Second-order perturbation theory made rigorous: a lower bound on the ²D° energy of W⁶⁷⁺

In W⁶⁷⁺, N = 7 electrons move around a fixed nucleus of charge Z = 74. In atomic units their nonrelativistic Hamiltonian is H = Σ h_i + Σ 1/r_ij, with h = −½∇² − Z/r and the second sum over the 21 pairs. We bound E, the lowest energy with total spin S = 1/2, orbital angular momentum L = 2 and odd parity, in the continuum and not just in a basis set. H conserves those and the z components of S and L, so we fix them all. States and levels of H always mean those of this sector. Working is shown rounded, but the final bounds have been verified in interval arithmetic from the exact integrals. Bounds on E are rounded outwards, and the windows between them come from the printed numbers. Some other working uses unrounded values, so its last digits may not match, and a number printed as zero may only be small.

Shells and pairs
The levels of h are −Z²/2n², which is −2738 for the K shell (1s) and −684.5 for the L shell (2s and 2p). Call everything orthogonal to them external, or X. There h ≥ −Z²/18 = −304.2. The lowest occupation of the shells is K²L⁵, with a one-electron energy of −(13/8)Z² = −8898.5. Its only ²D° term comes from the configuration 1s² 2s² 2p³. Call it Φ. Here are the hydrogenic pair states ψ, with the mean number of pairs that Φ has in each. The last column is the squared norm of the part of ψ/r₁₂ in which both electrons are external.
pair | number | ⟨r₁₂⟩ | ⟨1/r₁₂⟩ | both external
1s² ¹S | 1 | 0.02956 | 46.25 | 1049
1s2s ¹S | 1 | 0.08339 | 17.16 | 199
1s2s ³S | 3 | 0.08462 | 13.91 | 5.41
1s2p ¹P° | 3/2 | 0.06903 | 19.23 | 103
1s2p ³P° | 9/2 | 0.07272 | 16.70 | 24.0
2s² ¹S | 1 | 0.1144 | 11.13 | 46.2
2s2p ¹P° | 3/2 | 0.09090 | 14.16 | 70.3
2s2p ³P° | 9/2 | 0.1204 | 9.828 | 8.72
2p² ¹S | 0 | 0.09232 | 16.04 | –
2p² ³P | 3/2 | 0.09755 | 12.14 | 19.8
2p² ¹D | 3/2 | 0.09546 | 13.70 | 70.3
The pairs 2s² ¹S and 2p² ¹S have the same symmetry. The element between them is 0.02551 for r₁₂.

The upper bound
Summed over the pairs, the repulsion is 46.25 + 17.16 + 3·13.91 + (3/2)·19.23 + (9/2)·16.70 + 11.13 + (3/2)·14.16 + (9/2)·9.828 + (3/2)·12.14 + (3/2)·13.70 = 324.5, so the hydrogenic state has the energy −8574.0. With Z − q in place of Z in its orbitals, it has −(13/8)(Z² − q²) + 4.385(Z − q). That is least at q = 1.35, and gives E ≤ −8576.9. Hydrogenic orbitals with the separate charges 73.6 for 1s, 72.2 for 2s and 71.1 for 2p, made orthogonal in order of n, give E ≤ −8578.6.

Floors under the other states
Bazley's inequality says that 1/r₁₂ ≥ Π(Π r₁₂ Π)⁻¹Π for any projector Π on pair states. For each pair we may choose Π according to where the other electrons are, since that commutes with everything that acts on the pair. Take Π to project on the KK, KL or LL pair states, whichever makes the number of K electrons 2. The resulting Hamiltonian conserves the occupation of the shells. With two K electrons, each pair within the K and L shells keeps a repulsion of 1/⟨r₁₂⟩. The exception is 2s² ¹S with 2p² ¹S, whose 2 × 2 matrix has to be inverted. That gives them 9.316 and 11.54, with −2.574 between them. All other pairs keep nothing.

In K²L⁴X, the K and L electrons must have spin 0 or 1. Of such terms, 1s² 2s² 2p² with 1s² 2p⁴ ³P keeps the least repulsion, 33.83 + 11.99 + 3·11.82 + 14.49 + 3·13.75 + 9.316 + 11.00 + 3·8.309 + 10.25 = 192.5 in 1s² 2s² 2p², likewise 207.6 in 1s² 2p⁴, and −1.5 between them. The lower eigenvalue of that matrix is 192.4. In the same way, each other occupation that occurs in the sector has a floor under its energy.
occupation | one-electron energy ≥ | lowest term | repulsion kept | floor
K²L⁴X | −8518.2 | 1s² 2s² 2p² with 1s² 2p⁴ ³P | 192.4 | −8325.9
K²L³X² | −8137.9 | 1s² 2s² 2p with 1s² 2p³ ²P° | 136.1 | −8001.9
KL⁵X | −6464.7 | – | 0 | −6464.7
KL⁴X² | −6084.4 | – | 0 | −6084.4
L⁶X | −4411.2 | – | 0 | −4411.2
L⁵X² | −4030.9 | – | 0 | −4030.9
Of the remaining occupations that symmetry doesn't rule out, K²L²X³ has the lowest floor, −7667.7.
Φ itself keeps a repulsion of 259.2, for an energy of −8639.3. So far, then, E ≥ −8639.4.

Treating Φ exactly
We needn't give up any repulsion in Φ. Let μ = ⟨Φ|H|Φ⟩ = −8574.0, and let R = (H − μ)Φ be the residual. Divide the states orthogonal to Φ into parts, such that H is at least the operator that equals μ + g_c on part c, and let w_c be the squared norm of R in that part. For a state aΦ + Σ χ_c, completing the square in each χ_c gives
⟨H − μ + x⟩ ≥ x|a|² + Σ [2 Re(a⟨χ_c|R⟩) + (x + g_c)|χ_c|²] ≥ [x − Σ w_c/(x + g_c)]|a|².
So E ≥ μ − x whenever every x + g_c is positive and x ≥ Σ w_c/(x + g_c). This is the Feshbach–Schur, or Löwdin, bound. Each gap g_c is a floor less μ.

Since Φ is an eigenstate of Σ h_i, R is just the part of (Σ 1/r_ij)Φ that is orthogonal to Φ. Its weight in K²L³X² is 46.2 + (3/2)·70.3 + (9/2)·8.72 + (3/2)·19.8 + (3/2)·70.3 = 326. Its weight in K²L⁴X can be estimated from the spherical mean Y(r) of the potential that an outer electron feels from the others. The external part of Y times its orbital has a squared norm of ⟨Y²⟩ less the part within K and L, which is 7129 − 6360 = 769 for 2s and 8250 − 7536 = 714 for 2p. That adds up to 3680 over the outer electrons, and with exchange and the other moves it is 3081. Its whole squared norm is the variance σ² = 5455, and the lowest gap is g = 248.1. Temple's inequality would give x = σ²/g = 22.0. Our inequality with a single part needs x(x + 248.1) = 5455, or x = 20.3. But not all of R lies at the lowest floor. With one part for each occupation, x = 13.0:
part | weight w | gap g | w/(x + g)
K²L⁴X | 3081 | 248.1 | 11.8
K²L³X² | 326 | 572.1 | 0.6
KL⁵X | 499 | 2109 | 0.2
KL⁴X² | 478 | 2490 | 0.2
L⁶X | 20.9 | 4163 | 0.0
L⁵X² | 1049 | 4543 | 0.2

Step 1
We can divide a part further by the hydrogenic shell n of its external electrons, counting the continuum as n = ∞. Beyond shell n, each has h ≥ −Z²/2(n + 1)². At each step we try separating the next shell wherever we can, as far as n = 4 for one external electron and n = 3 for two.

Fixing the angular momentum l of a lone external electron fixes the parity of the others and limits their L, which can rule out their lowest term. In each part of K²L⁴X that isn't yet divided by l, we try separating the l with the most weight among those that would raise the floor.

The Hamiltonian H′ behind the floors discards D = H − H′ ≥ 0, whose mean in Φ is Δ = 324.5 − 259.2 = 65.3. With P = |Φ⟩⟨Φ|, our bound amounts to dropping (1 − P)D(1 − P). If we drop (1 − τP)D(1 − τP) instead, R is multiplied by τ, and Φ loses (1 − τ)²Δ. Writing s = Σ w_c/(x + g_c), the condition becomes x ≥ (1 − τ)²Δ + τ²s, which at the best τ is x ≥ sΔ/(s + Δ).

Of the seven divisions that we try, we list the best two.
try | x falls by
separate n = 3 in K²L⁴X | 2.6
separate n = 3 in K²L³X² | 0.1
use the discarded repulsion | 2.1
So we separate n = 3 in K²L⁴X. Then x = 10.5, with:
part | weight w | gap g | w/(x + g)
K²L⁴X with n = 3 for X | 1044 | 248.1 | 4.0
K²L⁴X with n ≥ 4 for X | 2038 | 381.2 | 5.2

Step 2
The floors don't need any repulsion in Φ. So where Π would put a pair's electron back in the L shell to make K²L⁵, we can instead project on pairs with that electron in shell n = 3. The largest eigenvalue of r₁₂ is under 13.62/Z with a K partner and 16.81/Z with an L partner, so that shell's floor in K²L⁴X rises by 74(2/13.62 + 4/16.81) = 28.5. But Φ then keeps only its KK repulsion, so Δ grows to 290.7.

Of the eight divisions that we try, we list the best one.
try | x falls by
separate n = 4 in K²L⁴X | 0.6
let the n = 3 electron of K²L⁴X feel the repulsion | 0.4
use the discarded repulsion | 1.4
So we use the discarded repulsion. Then x = 9.0, with s = 10.5.

Step 3
Of the eight divisions that we try, we list the best three.
try | x falls by
separate l = 0 in K²L⁴X with n = 3 for X | 0.0
separate n = 4 in K²L⁴X | 0.4
separate n = 3 in K²L³X² | 0.1
let the n = 3 electron of K²L⁴X feel the repulsion | −0.7
So we separate n = 4 in K²L⁴X. Then x = 8.6, with:
part | weight w | gap g | w/(x + g)
K²L⁴X with n = 4 for X | 293 | 381.2 | 0.8
K²L⁴X with n ≥ 5 for X | 1745 | 442.8 | 3.9

Step 4
Of the eight divisions that we try, we list the best three.
try | x falls by
separate l = 0 in K²L⁴X with n = 3 for X | 0.0
separate l = 0 in K²L⁴X with n ≥ 5 for X | 0.0
separate n = 3 in K²L³X² | 0.1
let the n = 3 electron of K²L⁴X feel the repulsion | −0.6
We keep a try only if it lowers x by at least 0.2, before rounding. Here none does, so we stop.

The proof
Take x = 8.7. The lowest gap of any state is 248.1, so every x + g_c is positive, and Σ w_c/(x + g_c) = 1043.6/256.84 + 292.77/389.94 + 1745.1/451.54 + 325.98/580.84 + 498.84/2118.0 + 478.46/2498.3 + 20.897/4171.5 + 1049.1/4551.8 = 9.90. With Δ = 65.32, that makes sΔ/(s + Δ) = 8.60 ≤ x. So E ≥ μ − 8.7, with μ ≥ −8574.0.

Result
−8582.7 ≤ E ≤ −8578.6. The window of 4.1 is 1.3% of the hydrogenic state's repulsion, where Bazley's inequality alone left 60.8.